Four protons and six neutrons in the 0g9/2 shell with a Gaussian force: bounds on the lowest I = 15, T = 1 level

Four protons and six neutrons occupy one j = 9/2 orbit, a finite basis of 20 states, as in the simplest model of ⁹⁰Ru on a ⁸⁰Zr core. In MeV,
H = −2 n₀ − 0.89 n₁ − 0.41 n₂ − 0.48 n₃ − 0.22 n₄ − 0.43 n₅ − 0.13 n₆ − 0.56 n₇ − 0.07 n₈ − 1.25 n₉,
where n_J counts the pairs of angular momentum J = 0, …, 9 (isospin 1 for even J, 0 for odd). The pair energies come, scaled and rounded, from an attraction ∝ exp(−r²/μ²) in even partial waves, and a repulsion half as strong in odd ones, with μ = 0.5 in units of the oscillator length. Bound E, the lowest of the 46 levels with total spin I = 15 and isospin T = 1.

Bounds are rounded outwards (lower ones down, upper ones up), and the certificate's collected terms down. Gaps and percentages come from the printed numbers.

⟨H⟩ depends only on the mean n_J ≥ 0, so minimizing it under any conditions that every state obeys bounds E from below. There are 10·9/2 = 45 pairs, so E ≥ 45·(−2) = −90. Written as a sum over pairs, T² fixes Y = n₀ + n₂ + n₄ + n₆ + n₈ at T(T + 1)/2 + 3·10·8/8 = 31. Likewise I² fixes X = 2 n₁ + 6 n₂ + 12 n₃ + 20 n₄ + 30 n₅ + 42 n₆ + 56 n₇ + 72 n₈ + 90 n₉ at I(I + 1) + 10·8·j(j + 1) = 240 + 1980 = 2220. These sum rules give −53.77, at n₀ = 53/3, n₈ = 40/3 and n₉ = 14.

The square of the rank-k multipole operator (k = 2, …, 9) can't be negative. Recoupled into pairs, it is G_k = 10 + 2 Σ R_k(J) n_J ≥ 0, with R_k(J) = −10(−1)^J{9/2 9/2 J; 9/2 9/2 k} (a 6j symbol). The isovector one (k ≥ 1) is G′_k = 30 + 2 (Σ_(J even) − 3 Σ_(J odd)) R_k(J) n_J ≥ 0. The SO(5) quasi-spin Casimir gives n₀ = [(10 − v)(16 − v)/4 + t(t + 1) − 2]/10 at seniority v and reduced isospin t. State counting allows (v, t) = (4, 1), (6, 2), (6, 1), (8, 1) and (8, 0), with n₀ = 9/5, 7/5, 1, 2/5 and 1/5, so 1/5 ≤ n₀ ≤ 9/5.

Of these 19 inequalities the minimum violates ten. Each step imposes the violated one that raises the bound most. Only the closest runners-up are named, and bounds come from the unrounded minima.
1. Imposing n₀ ≤ 9/5 gives E ≥ −29.03, at n₀ = 9/5, n₂ = 952/55, n₈ = 654/55 and n₉ = 14. In its place, G₅ (which was −30) would give −35.97, G₉ (which was −25) would give −36.89 and G′₃ (which was −43) would give −38.28.
2. G′₁ = 30 − (198 n₀ − 570 n₁ + 174 n₂ − 450 n₃ + 118 n₄ − 234 n₅ + 30 n₆ + 78 n₇ − 90 n₈ + 486 n₉)/99 is −61.9 there. Imposing G′₁ ≥ 0 gives E ≥ −25.49, at n₀ = 9/5, n₁ ≈ 4.355, n₂ ≈ 11.502, n₈ ≈ 17.698 and n₉ ≈ 9.645. In its place, G₉ (which was −12) would give −26.61, G′₃ (which was −22) would give −27.38 and G₃ (which was −9.1) would give −28.35.
3. G₃ = 10 − (6006 n₀ + 4550 n₁ + 2093 n₂ − 555 n₃ − 2429 n₄ − 2709 n₅ − 1120 n₆ + 1568 n₇ + 2940 n₈ − 1764 n₉)/3003 is −19.9 there. Imposing G₃ ≥ 0 gives E ≥ −24.00, at n₀ = 9/5, n₁ ≈ 4.36, n₂ = 3/2, n₄ ≈ 12.70, n₈ ≈ 15.00 and n₉ ≈ 9.64. In its place, G′₉ (which was −7.5) would give −24.18.
4. G′₂ = 30 + (66 n₀ − 174 n₁ + 43 n₂ − 69 n₃ + n₄ + 57 n₅ − 32 n₆ + 96 n₇ − 12 n₈ − 108 n₉)/33 is −24 there. Imposing G′₂ ≥ 0 gives E ≥ −22.55, at n₀ = 9/5, n₁ ≈ 2.14, n₂ ≈ 4.36, n₄ ≈ 9.06, n₅ ≈ 3.25, n₈ ≈ 15.78 and n₉ ≈ 8.61. In its place, G₅ (which was −2.0) would give −23.64.
5. G₅ = 10 − (858 n₀ + 338 n₁ − 247 n₂ − 387 n₃ − 17 n₄ + 339 n₅ + 104 n₆ − 376 n₇ + 204 n₈ − 36 n₉)/429 is −1.8 there. Imposing G₅ ≥ 0 gives E ≥ −22.45, at n₀ = 9/5, n₁ ≈ 1.626, n₂ ≈ 4.631, n₃ ≈ 0.9544, n₄ ≈ 8.721, n₅ ≈ 2.761, n₈ ≈ 15.848 and n₉ ≈ 8.658. In its place, G₄ (which was −2.8) would give −22.49.
6. G₄ = 10 + (2574 n₀ + 1534 n₁ + 39 n₂ − 1041 n₃ − 1051 n₄ − 51 n₅ + 984 n₆ + 664 n₇ − 1116 n₈ + 324 n₉)/1287 is −3.89 there. Imposing G₄ ≥ 0 gives E ≥ −22.36, at n₀ = 9/5, n₁ ≈ 1.50, n₂ ≈ 5.17, n₃ ≈ 0.947, n₄ ≈ 6.74, n₅ ≈ 2.96, n₆ ≈ 2.26, n₈ ≈ 15.04 and n₉ ≈ 8.59. In its place, G′₃ (which was −1.2) would give −22.43.
7. G′₃ = 30 − (6006 n₀ − 13650 n₁ + 2093 n₂ + 1665 n₃ − 2429 n₄ + 8127 n₅ − 1120 n₆ − 4704 n₇ + 2940 n₈ + 5292 n₉)/3003 is −2.5 there. Imposing G′₃ ≥ 0 gives E ≥ −22.33, at n₀ = 9/5, n₁ ≈ 1.65, n₂ ≈ 4.83, n₃ ≈ 0.796, n₄ ≈ 7.22, n₅ ≈ 2.78, n₆ ≈ 2.16, n₇ ≈ 0.279, n₈ ≈ 14.99 and n₉ ≈ 8.50.
Now all 19 hold. For a certificate, subtract the conditions with rounded multipliers, collect terms, and give all 45 pairs the lowest coefficient:
H ≥ H − 1.2132 (9/5 − n₀) − 0.11211 G′₁ − 0.13539 G₃ − 0.069399 G′₂ − 0.090463 G₅ − 0.027162 G₄ − 0.010132 G′₃ − 0.69749 (Y − 31) − 0.0048065 (X − 2220)
≥ 21.8294 − 0.9813 n₀ − 0.9812 n₁ − 0.9812 n₂ − 0.9813 n₃ − 0.9813 n₄ − 0.9813 n₅ − 0.9813 n₆ − 0.9813 n₇ − 0.9813 n₈ − 0.9813 n₉
≥ 21.8294 − 45·0.9813 ≥ −22.33.
Leaving out one group at a time, the linear program falls to −26.46 without the G′_k, to −24.00 without seniority, to −23.93 without the odd-rank G_k and to −22.43 without the even-rank G_k.

Trial states in this sector bound E from above. One of greatest G₂, with n_J ≈ 1.17, 0.86, 3.68, 1.59, 5.69, 2.11, 7.43, 2.97, 13.04, 6.48, gives E ≤ −19.16. The best I = 15, T = 1 vector in 208 determinants (20 ms), with n_J ≈ 1.67, 0.83, 3.14, 1.41, 5.11, 2.21, 8.29, 3.37, 12.79, 6.18, gives E ≤ −19.70. The best vector's excess of 2.63 MeV over −22.33 comes from the certificate's terms (multiplier times value in the unrounded state), led by 0.11211·7.58 for G′₁ (32%), 0.069399·11.0 for G′₂ (29%), 0.13539·2.03 for G₃ (10%), 0.090463·2.91 for G₅ (10%) and 0.027162·7.58 for G₄ (8%).

For O of the form a†a†a† (T1) or a†a†a (T2), the three-body terms of O†O + OO† ≥ 0 cancel, which leaves 49 matrix conditions on the n_J, of size ≤ 10. Step 7 violates 27, above all T2 at rank 5/2 and isospin 1/2. That one implies 2 n₀ + 17 n₁ + 20 n₂ − 4 n₃ + 10 n₄ − 15 n₅ + 26 n₆ + 119 n₇ − 30 n₈ − 27 n₉ ≥ 0, where step 7 has −434, and this cut alone gives −21.92. With all 49, a minimum (uncertified) has n_J ≈ 1.80, 1.14, 3.53, 1.24, 5.46, 1.74, 7.45, 2.96, 12.76, 6.92.
conditions | E ≥ | gap | time
sum rules | −53.77 | 1291% | <1 ms
linear program | −22.33 | 99.6% | 2 ms
+ T1 | −21.73 | 77% | 20 ms
+ T2 | −20.78 | 41% | 60 ms
Gaps to the upper bound are shares of the 2.64 MeV of binding below −17.06, the mean energy of all T = 1 states. So −20.78 ≤ E ≤ −19.70 MeV, with the lower bound from the T2 row, whose own certificate isn't printed.

Nearby spins have these numbers of levels, two lower bounds and upper bound.
I | levels | linear program | + T1, T2 | E ≤
11 | 104 | −22.82 | −21.25 | −19.72
12 | 97 | −23.22 | −21.63 | −19.80
13 | 74 | −22.60 | −21.07 | −19.60
14 | 65 | −22.47 | −20.94 | −19.73
15 | 46 | −22.33 | −20.78 | −19.70
16 | 39 | −21.93 | −20.41 | −19.45
17 | 25 | −21.53 | −20.02 | −18.91
18 | 20 | −20.85 | −19.34 | −18.74
A further trial vector, of unrestricted spin, puts the lowest T = 1 level at or below −23.25. Run on all 25 possible spins, listed or not, the linear program leaves I ≤ 10 for it, the least bound among the rest being −23.22 at I = 12. Adding T1 and T2 proves that I = 0, the least bound among the rest being −22.94 at I = 2.